Moment hierarchy for the spin-1/2 XXZ model on the stacked triangular lattice, J = (1, 1), Δ = 2

Spins 1/2 with Pauli matrices X, Y, Z sit on the infinite stacked triangular lattice (identical layers directly above each other). Its 3D cell has one site (A), and A(1,0,0) is A shifted by (1,0,0) cells. Each cell's four bonds form two symmetry classes:
class 1, J₁ = 1: A–A(1,0,0), A–A(0,1,0), A–A(1,−1,0) (in a layer, making sheets)
class 2, J₂ = 1: A–A(0,0,1) (between layers, making chains)
H = Σ J (XᵢXⱼ + YᵢYⱼ + Δ ZᵢZⱼ) counts each bond once, with Δ = 2. Bound the ground-state energy per site, e.

Bounds and proved ranges are rounded outwards (lower ends down, upper ends up). Gaps and percentages come from the printed numbers.

Let t₁, t₂ be the means of ⟨XX + YY⟩ over each class and z₁, z₂ those of ⟨ZZ⟩ over each class. Then e = 3t₁ + t₂ + 6z₁ + 2z₂. Averaged over spin rotations about z, a bond has ⟨XX⟩ = ⟨YY⟩ = t/2. One bond splits into blocks with ZZ = −1 and 1, with levels −4, 0, 2. Term by term, e ≥ −4 × 4 = −16.0000.

Any state bounds e from above. These repeat a unit along the given cell vectors, perhaps with commuting or disjoint gates on top, so that interval arithmetic can evaluate them on the infinite lattice.
optimized unit | repeated by | e ≤
six unentangled spins | (2,−1,0) (1,1,0) (0,0,2) | −4.0476
six spins with 24 commuting gates exp(−iθSᶻSᶻ), one a bond, in local axes | (2,−1,0) (1,1,0) (0,0,2) | −4.5086
one 12-site cluster | (2,−2,0) (1,2,0) (0,0,2) | −4.2627
one 12-site cluster joined by three 4-site gates | (2,−2,0) (1,2,0) (0,0,2) | −4.3840

The matrix ⟨P†Q⟩ over any list of operators is positive semidefinite in every state. A ground state averaged over symmetries keeps its energy, so entries can be equated under translations and 24 point operations, and many vanish or coincide by spin symmetries and time reversal. Optimizing over the remaining entries, or moments, is a semidefinite program, whose dual certificate is verified in interval arithmetic. The list is centred on A, with 1 included, and reach is the sum of an operator's sites' distances from the centre, in bonds. For example, with A, A(1,0,0), A(0,0,1), A(−1,0,0) as sites 0 to 3, the matrix's real part includes
P \ Q | X₀ | X₁ | X₂ | iZ₀Y₂ | iZ₀Y₃
X₀ | 1 | (1/2)t₁ | (1/2)t₂ | (1/2)t₂ | (1/2)t₁
X₁ | (1/2)t₁ | 1 | ⟨X₁X₂⟩ | 0 | 0
X₂ | (1/2)t₂ | ⟨X₁X₂⟩ | 1 | −z₂ | 0
iZ₀Y₂ | (1/2)t₂ | 0 | −z₂ | 1 | ⟨X₁X₂⟩
iZ₀Y₃ | (1/2)t₁ | 0 | 0 | ⟨X₁X₂⟩ | 1

rung | operators added (how many) | moments | e ≥ | relative gap to −4.5086 | uncertified t₁, t₂, z₁, z₂ | seconds
1 | X, Y, Z to reach 1 (27); H's own bond strings to reach 1 (24) | 12 | −6.1216 | 36% | −0.44, −0.69, −0.42, −0.80 | <0.1
2 | X, Y, Z to reach 3 (273); H's own bond strings to reach 2 (42) | 120 | −5.9183 | 31% | −0.53, −1.03, −0.33, −0.65 | 0.2
3 | other Pauli strings on bonds to reach 2 (84) | 141 | −5.2013 | 15% | −0.34, −0.75, −0.33, −0.71 | 0.3
4 | products of spins two steps apart to reach 2 (432) | 605 | −5.0869 | 13% | −0.32, −0.70, −0.33, −0.73 | 2
5 | X, Y, Z to reach 4 (567); H's own bond strings to reach 3 (174); three-spin products to reach 2 (756) | 3254 | −4.9612 | 10% | −0.31, −0.67, −0.32, −0.73 | 44
Three-spin products live on connected triples.

Starting from rung 4's −5.0869, each group of operators is either dropped or extended by one shell, and the extensions' gains were used to choose rung 5:
operators | e ≥ if dropped | next reach (how many) | moments | e ≥ if extended
X, Y, Z | −5.1980 | 4 (567) | 695 | −5.0516
H's own bond strings | −5.3222 | 3 (174) | 1054 | −5.0747
other Pauli strings on bonds | −5.1657 | 3 (348) | 1115 | −5.0546
products of spins two steps apart | −5.2013 | 3 (864) | 1437 | −5.0785
three-spin products | absent | 2 (756) | 1484 | −5.0060
Dropping H's own bond strings costs most, 0.2353 or 41% of that rung's gap. Of the extensions that were run, that of three-spin products gains most, 0.0809 or 14% of that rung's gap.

Rung 5 raises the −16.0000 found by hand to −4.9612, with a separate certificate that isn't printed. So −4.9612 ≤ e ≤ −4.5086, which is 0.4610 to 0.9136 below the unentangled state's −4.0476. Diagonalizing 16 sites with periods (2,0,1) (2,−2,−1) (0,2,−2) gives an uncertified −4.4948, which the upper bound rules out for the infinite lattice. Minimizing and maximizing a mean under rung 4 and e ≤ −4.5086 bounds it too.
symmetry-averaged mean | rung 5, uncertified | best trial state | proved range
t₁ | −0.309 | −0.208 | −0.510 to −0.009
t₂ | −0.674 | −0.524 | −1.084 to 0.059
z₁ | −0.318 | −0.305 | not run
z₂ | −0.727 | −0.765 | −0.973 to −0.330
XX on A–A(1,0,1) (2 steps) | 0.082 | not run | −0.053 to 0.172
XX on A–A(1,1,0) (2 steps) | 0.113 | not run | −0.121 to 0.314
XX on A–A(1,1,1) (3 steps) | −0.120 | not run | −0.345 to 0.216
XX on A–A(2,0,1) (3 steps) | 0.033 | not run | not run
XX on A–A(1,1,2) (4 steps) | 0.125 | not run | not run

At other values of Δ, rung 4 and a state with commuting gates, its repeating unit and angles chosen afresh for each row, give these bounds, beside the rung's uncertified means:
Δ | e ≥ | e ≤ | relative gap | t₁ | t₂ | z₁ | z₂ | XX on A–A(1,0,1)
0.5 | −3.0706 | −2.7885 | 10% | −0.56 | −1.10 | −0.12 | −0.23 | 0.22
1 | −3.4447 | −3.0294 | 14% | −0.46 | −0.91 | −0.23 | −0.46 | 0.15
1.5 | −4.2400 | −3.7168 | 14% | −0.34 | −0.70 | −0.33 | −0.68 | 0.09
2.5 | −5.9552 | −5.3522 | 11% | −0.29 | −0.68 | −0.33 | −0.77 | 0.07
3 | −6.8433 | −6.3009 | 8.6% | −0.27 | −0.66 | −0.33 | −0.80 | 0.06
4 | −8.6705 | −8.2325 | 5.3% | −0.22 | −0.59 | −0.33 | −0.86 | 0.05